Certifying the spin gap of a C₈H₈ hydrocarbon with one triangle in the Hubbard model

The molecule is C₈H₈, with the SMILES C=CC=C1C(=C)C1=C. Its eight carbons, numbered in that order, have one π orbital each, and the eight bonds are 1–2–3–4–5–6, 7–8, 4–7 and 5–7. The Hamiltonian is H = −t Σ hᵢⱼ + U Σ nᵢ↑nᵢ↓, where hᵢⱼ = Σσ (c†ᵢσ cⱼσ + h.c.) hops along a bond. Here t = 1 and U = 3, so energies are in units of t.

For eight π electrons in this finite lattice model, E(S) is the lowest energy with total spin S. Which spin lies lowest, and by how much?

Bounds are rounded outwards (lower ones down, upper ones up). Gaps and percentages come from the rounded numbers.

The Hückel levels are −2.444, −1.442, −0.618, −0.416, 0.324, 1.150, 1.618 and 1.829, so eight free electrons close a shell below a gap of 0.740. Atom by atom, the frontier orbitals are (0.55, 0.23, −0.45, −0.42, 0.14, 0.34, 0.14, 0.34) at −0.416 and (0.45, −0.15, −0.41, 0.28, 0.16, −0.49, 0.16, −0.49) at 0.324. The odd ring on atoms 4, 5 and 7 puts the graph outside Lieb's theorem. The table has the first four of the five possible spins.

S | multiplets | free electrons | E(S) ≤ (numerical eigenvector)
0 | 1,764 | −9.84 | −5.361
1 | 2,352 | −9.10 | −4.889
2 | 720 | −7.33 | −3.929
3 | 63 | −4.27 | −2.277

The trial states suggest Δ = E(1) − E(0) ≈ 0.472, but a positive lower bound on Δ needs a lower bound on E(1) above −5.361. We minimize ⟨H⟩ over moments for which ⟨A†B⟩ is a positive semidefinite matrix, and verify the dual solution in interval arithmetic. The sector enters as ⟨A†Z⟩ = 0 for Z = Σnᵢ − 8 and the total Sᶻ − S and S⁺, which annihilate a multiplet's top state. Moments are averaged over the symmetry (5↔7, 6↔8). Rung 0 draws A and B from 1, cᵢσ, nᵢ, nᵢ↑nᵢ↓, cᵢ↑cᵢ↓ and the spins Sᵢ, and each later rung adds a family, all together with adjoints, spin-rotated images and i ↔ j.

rung | added | moments | seconds | E(0) ≥ | E(1) ≥ | Δ ≥ | Δ ≤
0 | – | 136 and 246 | 0.2 | −9.817 | −8.988 | −3.627 | 4.928
1 | nᵢ↓cᵢ↑ on the 8 atoms | 188 and 350 | 0.3 | −5.938 | −5.519 | −0.158 | 1.049
2 | Sᶻᵢcⱼ↑ + S⁻ᵢcⱼ↓ on the 8 bonds | 351 and 695 | 1 | −5.550 | −5.121 | 0.240 | 0.661
3 | Sᶻᵢcₖ↑ + S⁻ᵢcₖ↓ on the 8 pairs i, k two bonds apart | 593 and 1253 | 3.7 | −5.453 | −5.063 | 0.298 | 0.564
4 | c†ᵢσ cⱼσ′ and cᵢσ cⱼσ′ on the 8 bonds | 741 and 1635 | 6.2 | −5.450 | −5.054 | 0.307 | 0.561
5 | c†ⱼ↓cᵢ↑cᵢ↓ on the 8 bonds | 1014 and 2215 | 13 | −5.435 | −5.009 | 0.352 | 0.546
6 | nᵢcⱼ↑ on the 8 bonds | 1376 and 2949 | 25 | −5.411 | −4.981 | 0.380 | 0.522

Rung 2 is the first to prove Δ > 0, and the last bracket is 30% as wide as the expected gap. For the other spins, rung 1 without the condition on S⁺ gives E(S) ≥ −4.453 for all S ≥ 2. So the ground state is a singlet, and these bounds put every other spin at least 0.380 higher. Here the sectors are small enough for verified Cholesky factorizations of H − E. With the numerical eigenvectors they give −5.3611 ≤ E(0) ≤ −5.3610 and −4.8891 ≤ E(1) ≤ −4.8890, so 0.4719 ≤ Δ ≤ 0.4721. The differences of each rung's two lower bounds, 0.419, 0.429, 0.390, 0.396, 0.426 and 0.430 from rung 1 on, are only estimates. At rung 4, a rotation-invariant mixture with only ⟨S²⟩ ≥ 2 has 741 moments and gives E(1) ≥ −5.428, a loss of 0.374. Keeping Sᶻ = 1 but dropping the condition on S⁺ gives −5.055, a loss of 0.001.

Some uncertified moments at rung 6, beside the symmetry-averaged trial states', are:

moment | S = 0, optimum | S = 0, trial | S = 1, optimum | S = 1, trial
⟨Sᶻ₁⟩ | 0.000 | 0.000 | 0.300 | 0.344
⟨Sᶻ₂⟩ | 0.000 | 0.000 | −0.003 | −0.021
⟨Sᶻ₃⟩ | 0.000 | 0.000 | 0.168 | 0.190
⟨Sᶻ₄⟩ | 0.000 | 0.000 | 0.154 | 0.201
⟨Sᶻ₅⟩ | 0.000 | 0.000 | −0.010 | −0.042
⟨Sᶻ₆⟩ | 0.000 | 0.000 | 0.201 | 0.185
⟨h₁₂⟩ | 1.399 | 1.443 | 1.022 | 0.976
⟨h₂₃⟩ | 0.880 | 0.833 | 1.178 | 1.260
⟨h₃₄⟩ | 1.275 | 1.300 | 0.791 | 0.617
⟨h₄₅⟩ | 0.716 | 0.688 | 0.863 | 0.906
⟨h₅₆⟩ | 1.391 | 1.413 | 1.202 | 1.289
⟨h₅₇⟩ | 0.645 | 0.645 | 0.625 | 0.511
electrons per orbital at −0.618 | 1.762 | 1.763 | 1.673 | 1.771
electrons per orbital at −0.416 | 1.685 | 1.710 | 1.156 | 1.046
electrons per orbital at 0.324 | 0.362 | 0.328 | 0.884 | 0.925
electrons per orbital at 1.150 | 0.173 | 0.182 | 0.248 | 0.213

For other values of U the first rungs give these lower bounds on Δ.

U | E(0) ≤ | E(1) ≤ | difference | rung 1 | rung 2 | rung 3 | rung 4 | rung 5
1 | −8.012 | −7.391 | 0.621 | 0.464 | 0.561 | 0.579 | 0.583 | 0.602
2 | −6.527 | −5.987 | 0.540 | 0.112 | 0.382 | 0.421 | 0.431 | 0.471
4 | −4.468 | −4.058 | 0.410 | −0.334 | 0.143 | 0.215 | 0.223 | 0.265
8 | −2.548 | −2.302 | 0.246 | −0.493 | 0.019 | 0.098 | 0.103 | 0.124
16 | −1.325 | −1.195 | 0.130 | −0.351 | 0.003 | 0.056 | 0.058 | 0.064